Boundary terms in a cluster bound for the extended Hubbard model on a chain with triangles and four sites per cell at n = 1

Spin-½ electrons move on an infinite one-dimensional lattice with sites A, B, C and D in each cell. Each cell's bonds, with the far end's cell offset in brackets, are of four types:
  α: A–B
  β: B–C, B–D
  γ: C–D
  δ: C–D(1)
Coordination numbers are 1 for A, and 3 for B, C and D.

  H = Σ_bonds [−t T_ij + V q_i q_j] + Σ_sites (U/2) q_i²,

with T_ij = Σ_σ (c†_iσ c_jσ + h.c.) and q_i = n_i − 1. Here t = 1, V = 2 and U = 2. There is n = 1 electron per site, and e is the ground-state energy per site.

Take the clusters I = A0 B0 C0 D0 and II = B0 C0 D0 D1, with sites numbered 1 to 4 in that order. Sites are named by position, so B1 is site B of cell 1. Which equalities between the means of equivalent operators raise their lower bound on e most, once the weights of H's own terms are optimized?

Bounds are rounded outwards (lower ones down, upper ones up). Gaps and percentages come from the printed numbers.

Averaging a ground state over the lattice's symmetries keeps its energy and gives equivalent terms equal means. The equivalent sites are C ~ D. So if a cluster operator h has the same total coefficient, for each type of term, as one cell of H − μ Σ q_i, then 4e = ⟨h⟩, which is at least the lowest level λ of h over all sectors of particle number and Sᶻ. Each bound has its own best μ, and a cluster's means refer to a mixture of the lowest states of h with the right density. Cluster I has the bonds α 12, β 23 24, γ 34. Cluster II has the bonds β 12 13, γ 23, δ 24. Equal weights on all their symmetric copies give
  h on I = −T_12 − (1/3)(T_23 + T_24 + T_34) + q_1² + (1/3) q_2² + 0.25(q_3² + q_4²) + 2 q_1 q_2 + (2/3)(q_2 q_3 + q_2 q_4 + q_3 q_4) − μ[q_1 + (1/3) q_2 + 0.25(q_3 + q_4)],
  h on II = −(2/3)(T_12 + T_13 + T_23) − T_24 + (2/3) q_1² + 0.5(q_2² + q_3² + q_4²) + (4/3)(q_1 q_2 + q_1 q_3 + q_2 q_3) + 2 q_2 q_4 − μ[(2/3) q_1 + 0.5(q_2 + q_3 + q_4)],
and, adding the two λ, e ≥ −1.8786 at μ ≈ −0.12. The largest sector has 36 states. Some of the means that should agree are (uncertified)
  q_2² in I 0.579, q_1² in II 0.526;
  q_3² in I 0.559, q_2² in II 0.606, q_3² in II 0.529, q_4² in II 0.606;
  T_23 in I 0.266, T_12 in II 0.488, T_13 in II 1.886;
  q_2 q_3 in I −0.011, q_1 q_2 in II −0.027, q_1 q_3 in II −0.470;
  T_34 in I 1.948, T_23 in II 0.488;
  q_3 q_4 in I −0.540, q_2 q_3 in II −0.030;
  q_2 in I 0.026, q_1 in II −0.064;
  q_3 in I −0.019, q_2 in II −0.114, q_3 in II −0.046, q_4 in II 0.224.
The optimized weights, at μ = −0.26, round to
  h on I = −T_12 − 1.16(T_23 + T_24)/2 − 0.09 T_34 + q_1² + 0.89 q_2² + 0.43(q_3² + q_4²)/2 + 2 q_1 q_2 + 2.36(q_2 q_3 + q_2 q_4)/2 + 0.58 q_3 q_4 + 0.26 q_1 + 0.3 q_2 + 0.03(q_3 + q_4)/2.
  h on II = −0.7 T_12 − 0.14 T_13 − 0.91 T_23 − T_24 + 0.11 q_1² + 0.58 q_2² + 0.37 q_3² + 0.62 q_4² + 0.99 q_1 q_2 + 0.65 q_1 q_3 + 1.42 q_2 q_3 + 2 q_2 q_4 − 0.04 q_1 + 0.23 q_2 − 0.11 q_3 + 0.37 q_4.
With 0, 1, 2, … electrons the lowest levels are about 6.67, 1.16, −2.612, −2.651, −2.655, −2.649, −2.52, 1.78, 7.85 on I; 6.29, 0.79, −3.464, −3.466, −3.456, −3.458, −3.34, 1.29, 7.19 on II. The proved minima give e ≥ [−2.6546 − 3.4656]/4 ≥ −1.5301. A separate certificate, not shown, has less rounded coefficients, and its own minima over all particle numbers give −1.5280.

Upper bounds come from trial states. Uncorrelated sites, filled at random so as to minimize just the on-site terms, have energy 0. A Hartree–Fock state (densities that differ by up to 1.43 on equivalent sites) gives e ≤ −1.3528. Matrix-product states of bond dimension 16, 40 and 100 give e ≤ −1.3835, −1.3917 and −1.3940. A gap is the distance from a lower bound to −1.3940, relative to the energy 1.3940 gained over the uncorrelated sites.

If operators F and G are equivalent in the lattice, a multiple of F − G may be added to h, and the best one forces ⟨F⟩ = ⟨G⟩. Below, operators are averaged over the permutations generated by (3 4) in I. We write S_i for the spin at i, P_ij = c†_i↑ c†_i↓ c_j↓ c_j↑ + h.c., X_ij = Σ_σ (c†_iσ c_jσ + h.c.)(n_i,−σ − ½), Y_ij = Σ_σ (c†_iσ c_jσ + h.c.)(n_i,−σ − n_j,−σ)² and S_ij = ½ c†_i σ c_j + h.c. (σ being the Pauli matrices). For the five types of operator whose means disagree most, among simple ones on up to three orbitals, imposing just the most violated relation gives
  Y_12 in II − Y_13 in II, with mean 0.259: e ≥ −1.5229;
  P_12 in II − P_13 in II, with mean 0.205: e ≥ −1.5242;
  Y_23 in II − Y_34 in I, with mean 0.160: e ≥ −1.5266;
  P_23 in II − P_34 in I, with mean 0.106: e ≥ −1.5273;
  X_31 in II − X_21 in II, with mean 0.100: e ≥ −1.5268.
Each step below makes such trials and keeps the best, reoptimizing all coefficients. An arrow is a translation, and ~ another symmetry.
step | F | G | their sites | ⟨F⟩, ⟨G⟩ before | both after | lower bound | its rise as a share of the starting gap
1 | Y_12 in II | Y_13 in II | B0 C0 ~ B0 D0 | 0.373, 0.114 | 0.357 | −1.5229 | 3.8%
2 | q_3 T_12 in II | q_2 T_13 in II | D0 B0 C0 ~ C0 B0 D0 | −0.108, −0.251 | −0.159 | −1.5208 | 1.6%
3 | Y_23 in II | Y_34 in I | C0 D0 → C0 D0 | 0.674, 0.503 | 0.680 | −1.5195 | 1.0%
4 | q_2 q_3 q_4 in I | q_1 q_2 q_3 in II | B0 C0 D0 → B0 C0 D0 | 0.057, −0.001 | 0.005 | −1.5188 | 0.5%
5 | q_3 T_24 in I | q_3 T_12 in II | C0 B0 D0 ~ D0 B0 C0 | −0.107, −0.165 | −0.134 | −1.5179 | 0.7%
6 | P_23 in I | P_13 in II | B0 C0 ~ B0 D0 | 0.050, −0.009 | 0.047 | −1.5175 | 0.3%
7 | X_34 in I | X_32 in II | C0 D0 ~ D0 C0 | 0.024, −0.016 | −0.001 | −1.5173 | 0.1%
8 | q_2² q_3² in I | q_1² q_3² in II | B0 C0 ~ B0 D0 | 0.361, 0.324 | 0.357 | −1.5159 | 1.0%
9 | q_3 q_4² in I | q_2 q_3² in II | C0 D0 → C0 D0 | 0.021, −0.034 | 0.010 | −1.5154 | 0.4%
10 | q_3 q_1² in II | q_2 q_1² in II | D0 B0 ~ C0 B0 | 0.127, −0.095 | −0.003 | −1.5150 | 0.3%
11 | S_1·S_23 in II | S_2·S_34 in I | B0 C0 D0 → B0 C0 D0 | −0.074, −0.092 | −0.082 | −1.5147 | 0.2%
12 | q_2² q_3² in II | q_3² q_4² in I | C0 D0 → C0 D0 | 0.449, 0.426 | 0.450 | −1.5145 | 0.1%
13 | q_1² S_2·S_3 in II | q_2² S_3·S_4 in I | B0 C0 D0 → B0 C0 D0 | −0.041, −0.060 | −0.042 | −1.5142 | 0.2%
14 | S_1·S_3 in II | S_1·S_2 in II | B0 D0 ~ B0 C0 | −0.025, −0.035 | −0.032 | −1.5140 | 0.1%
15 | q_1 T_23 in II | q_2 T_34 in I | B0 C0 D0 → B0 C0 D0 | −0.128, −0.158 | −0.139 | −1.5138 | 0.1%

At step 8 the largest mismatch, 0.135 between P_23 in II and P_34 in I, would have gained 0.0004, against 0.0014 for the one kept.

Optimizing the weights of H's terms imposes 14 relations and gives −1.5280. Whole families, with R_kij = c†_k↑ c†_k↓ (c_i↓ c_j↑ + c_j↓ c_i↑) + h.c., add to that:
family | more relations | lower bound | share of that gap closed
+ Y_ij | 3 | −1.5216 | 4.8%
+ q_i² q_j² | 3 | −1.5223 | 4.3%
+ X_ij | 7 | −1.5235 | 3.4%
+ P_ij | 3 | −1.5236 | 3.3%
+ q_k² T_ij | 3 | −1.5246 | 2.5%
+ S_i·S_j | 3 | −1.5248 | 2.4%
+ q_k T_ij | 3 | −1.5257 | 1.7%
+ q_k² S_i·S_j | 3 | −1.5258 | 1.6%
+ q_i q_j² | 7 | −1.5260 | 1.5%
+ R_kij | 3 | −1.5264 | 1.2%
+ q_k q_i q_j | 1 | −1.5277 | 0.2%
+ S_k·S_ij | 3 | −1.5278 | 0.1%
+ q_k S_i·S_j | 3 | −1.5278 | 0.1%
+ the families on up to two orbitals together | 26 | −1.5145 | 10%
+ the families on up to three orbitals together | 45 | −1.5126 | 11%
The first eight families' largest mismatches at the optimized weights are Y_12 in II 0.373 against Y_13 in II 0.114; q_2² q_3² in I 0.358 against q_1² q_3² in II 0.297; X_31 in II 0.082 against X_21 in II −0.018; P_12 in II 0.056 against P_13 in II −0.149; q_2² T_13 in II 0.423 against q_3² T_12 in II 0.357; S_1·S_3 in II −0.003 against S_1·S_2 in II −0.037; q_3 T_12 in II −0.094 against q_2 T_13 in II −0.185; q_2² S_1·S_3 in II −0.006 against q_3² S_2·S_4 in I −0.023.
The last row took 0.2 s from a warm start, and the 15 chosen relations reach 92% of its gain over their starting point.

The gap 0.1186 of the best bound splits among the terms of H by the difference of their uncertified means:
term | coefficient per site | mean in the bound | in the best trial state | part of the gap
q_i² on A | 0.25 | 0.52389 | 0.53369 | 0.0025
q_i² on B | 0.25 | 0.56117 | 0.55148 | −0.0024
q_i² on C and D | 0.5 | 0.63913 | 0.67149 | 0.0162
T_ij on α bonds | −0.25 | 1.68072 | 1.74414 | −0.0159
q_i q_j on α bonds | 0.5 | −0.45433 | −0.47268 | −0.0092
T_ij on β bonds | −0.5 | 0.62740 | 0.54982 | 0.0388
q_i q_j on β bonds | 1 | −0.13703 | −0.12575 | 0.0113
T_ij on γ bonds | −0.25 | 0.97351 | 0.76409 | 0.0524
q_i q_j on γ bonds | 0.5 | −0.36664 | −0.38417 | −0.0088
T_ij on δ bonds | −0.25 | 1.32057 | 1.13572 | 0.0462
q_i q_j on δ bonds | 0.5 | −0.49698 | −0.52197 | −0.0125

Result: −1.5126 ≤ e ≤ −1.3940, a gap of 8.5%. The lower bound comes from adding the families on up to three orbitals together, by a separate certificate that is not shown. The best mean-field energy found, −1.3528, is too high by 0.0412 to 0.1598.